Band bottom of an orthorhombic array of antidots with space group Pnma

A particle in the infinite continuum has H = −∇²/(4π²) + V. The cell is spanned by perpendicular vectors of lengths 1, 0.8 and 1.25. With centres in fractional coordinates, V = 6 in balls of radius 0.2 centred at (1/4, 1/4, 3/4), (1/4, 3/4, 1/4), (3/4, 1/4, 3/4) and (3/4, 3/4, 1/4); V = 6 in balls of radius 0.1 centred at (0.15, 3/4, 0.7), (0.35, 1/4, 0.2), (0.65, 3/4, 0.8) and (0.85, 1/4, 0.3); and V = 0 elsewhere. Bound its least energy E₀.

Bounds are rounded outwards (lower ones down, upper ones up), and each term in a sum's upper bound is rounded up. Percentage widths come from the printed numbers.

The balls fill f = 4×(4π/3)×0.2³ ≈ 0.134041 and 4×(4π/3)×0.1³ ≈ 0.016755 of the cell. So ⟨V⟩ ≈ 0.90478, its variance is σ² ≈ 4.610, and 0 ≤ E₀ ≤ 0.905. Wave vectors are listed in the reciprocal basis, so exp(2πi G·r) is periodic for integers G = (h, j, l), and |G|² = h² + 1.5625j² + 0.64l². The ground state is periodic, and every wave but the constant has kinetic energy t = |G|² ≥ 0.64. Temple's bound fails, since 0.64 doesn't exceed ⟨V⟩. Capping all those t at 0.64 lowers H to 0.64 + V minus 0.64 times the projector on the constant. So E is a lower bound if 0.64 + V − E is positive, with harmonic mean at least 0.64. At E = 0.088 that mean is 1/(0.134041/6.552 + 0.016755/6.552 + 0.849204/0.552) ≈ 0.6404.

The Fourier coefficients are V(G) = Σ V f F S, where F = 3(sin x − x cos x)/x³ at x = 2π|G| × radius, and S is the mean of exp(−2πi G·r) over the centres. Let w sum |V(G)|² over a set of equivalent G, so that by Parseval the w total σ². Among the first shells, it vanishes for (0, 0, 1), (1, 0, 0), (0, 1, 0) and (1, 1, 0). Off the constant, H ≥ t, so by the Schur complement any E below 0.64 with Σ w/(t − E) ≤ ⟨V⟩ − E is a lower bound. Try E = −0.427, with F and w calculated from unrounded values:

G | count | t | x | F | S | w | w/(t + 0.427) ≤
(1, 0, 1) | 4 | 1.64 | 1.61, 0.80 | 0.764, 0.937 | 0, −0.182 | 0.00117 | 0.0006
(0, 1, 1) | 4 | 2.2025 | 1.86, 0.93 | 0.693, 0.916 | 1, −0.951 | 0.8820 | 0.3355
(0, 0, 2) | 2 | 2.56 | 2.01, 1.01 | 0.650, 0.903 | −1, −0.809 | 0.7107 | 0.2380
(1, 1, 1) | 8 | 3.2025 | 2.25, 1.12 | 0.578, 0.879 | 0, −0.25 | 0.00391 | 0.0011

The remaining 3.0122, or 65% of σ², has t ≥ 3.56 and adds at most 0.7556. The total, 1.3308, is under ⟨V⟩ − E ≥ 1.3317, so E₀ ≥ −0.427, which is worse than 0.088, and even than min V.

Now keep all waves below t = Λ, and write [g] for a function's matrix in them. Schur's bound subtracts ([V²] − [V]²)/(Λ − E) from [V]. Capping the kinetic energy at Λ replaces [V] by [1/(Λ + V − E)]⁻¹ − Λ + E, since a positive g is at least [1/g]⁻¹. Either way, E is a lower bound if t plus that matrix has no eigenvalue below E.

waves | Λ | Ritz (upper) | Schur | capped | width/(⟨V⟩ − E₀) | time
1 | 0.640 | 0.91 | −1.38 | 0.08 | 176% | 3 ms
15 | 2.56 | 0.66 | −0.37 | 0.27 | 83% | 4 ms
51 | 5.56 | 0.49 | 0.24 | 0.35 | 30% | 8 ms
143 | 10.9 | 0.453 | 0.374 | 0.398 | 12% | 28 ms
413 | 21.0 | 0.438 | 0.415 | 0.418 | 4.2% | 0.2 s
987 | 38.6 | 0.4335 | 0.4244 | 0.4253 | 1.7% | 2.3 s

So 0.4253 ≤ E₀ ≤ 0.4335. The table's percentages take ⟨V⟩ − E₀ as 0.47128. From 143 waves on, the width falls about as Λ^−1.5. The Ritz state has kinetic energy 0.22, and 2.6% and 0.94% of its weight in the two sets of balls, which fill 13% and 1.7%.

Second-order perturbation theory has Σw/t ≈ 0.0007 + 0.4005 + 0.2776 + 0.0012, plus at most 0.8462. Its energy, in [−0.622, 0.225], is provably too low.

At other strengths:

V scaled by | ⟨V⟩ | capped, one wave | E₀ from 413 waves
−1 | −0.905 | −5.466 | [−2.865, −2.780]
0.25 | 0.226 | 0.069 | [0.1754, 0.1779]
1 | 0.905 | 0.088 | [0.418, 0.438]
4 | 3.619 | 0.094 | [0.654, 0.735]